Inner projections for two charged anyons with statistics parameter 3/4 in a trap

Two anyons in a plane gain the phase exp(iπα), α = 3/4, on exchange, and their wavefunction vanishes at contact. They have H = ½(p₁² + p₂² + r₁² + r₂²) + V in oscillator units, with V = 1/r at distance r. E is the third level with relative angular momentum α and an unexcited centre of mass.

Bounds are rounded outwards (lower ones down, upper ones up). Gaps come from the printed numbers.

Write the state as f(r) times the free r^(3/4) exp(−r²/4). On f, H = 11/4 + K + V, and means ⟨…⟩ have the weight r^(5/2) exp(−r²/2). Here Krᵏ = k rᵏ − k(k + 3/2) rᵏ⁻², so Kr = −(5/2)/r + r, Kr² = −7 + 2r², Kr³ = −(27/2)r + 3r³ and Kr⁴ = −22r² + 4r⁴. Its levels are 0, 2, 4, 6, 8, … ⟨Krᵏ⟩ = 0 and ⟨r⟩ = μ = √2 Γ(9/4)/Γ(7/4) ≈ 1.743416 give ⟨r⁻¹⟩ = (2/5)μ, ⟨r²⟩ = 7/2, ⟨r³⟩ = (9/2)μ, ⟨r⁴⟩ = 77/4, ⟨r⁵⟩ = (117/4)μ, ⟨r⁶⟩ = 1155/8, ⟨r⁷⟩ = (1989/8)μ, ⟨r⁸⟩ = 21945/16 and ⟨r⁹⟩ = (41769/16)μ.

Schwarz's inequality gives V ≥ |g⟩⟨g|/⟨g²/V⟩ for any g. Choosing g = (K − ε)f makes this weaker repulsion solvable: it lifts as many of K's levels above ε as the quadratic form G = ⟨fg⟩ + ⟨g²/V⟩ has negative directions. Try f = 1 − (4/7)r² + (4/77)r⁴, with Kf = 4 − (16/7)r² + (16/77)r⁴ and 1/V = r:
⟨f²⟩ = ⟨1 − (8/7)r² + (232/539)r⁴ − (32/539)r⁶ + (16/5929)r⁸⟩ = 1 − 4 + 58/7 − 60/7 + 285/77 = 32/77
⟨rf²⟩ = ⟨r − (8/7)r³ + (232/539)r⁵ − (32/539)r⁷ + (16/5929)r⁹⟩ = μ − (36/7)μ + (6786/539)μ − (7956/539)μ + (5967/847)μ = (4336/5929)μ.
So G ≈ 1.2750(ε − 4)² − 0.41558(ε − 4), negative from 4.000 to 4.326. Hence E − 11/4 ≥ 4.325.

At ε = 4.521, one of three levels must be lifted:
f = 1 + 0.1673r − 0.2473r² − 0.3465r³ + 0.121r⁴
g = −0.41825/r − 2.7899 + 4.0886867r − 2.0385567r² + 0.5270265r³ − 0.063041r⁴
⟨fg⟩ ≈ −0.357536
⟨g²/V⟩ ≈ 0.357388.
G ≈ −0.000148 < 0, so E − 11/4 ≥ 4.521. Bazley's projection on 3, 4, 8, 16 and 32 of K's eigenfunctions gives 4.394, 4.457, 4.504, 4.5179 and 4.5227.

Building f from the first n of 1, r, r², …, with Rayleigh–Ritz in the same, encloses E − 11/4. Gaps are relative to V's shift of this level, about 0.526.
n | lower | upper | gap | time
6 | 4.525808 | 4.525825 | 0.0032% | 20 ms
8 | 4.5258233237 | 4.5258233304 | 1.3×10⁻⁶% | 30 ms
So 7.2758233237 ≤ E ≤ 7.2758233304.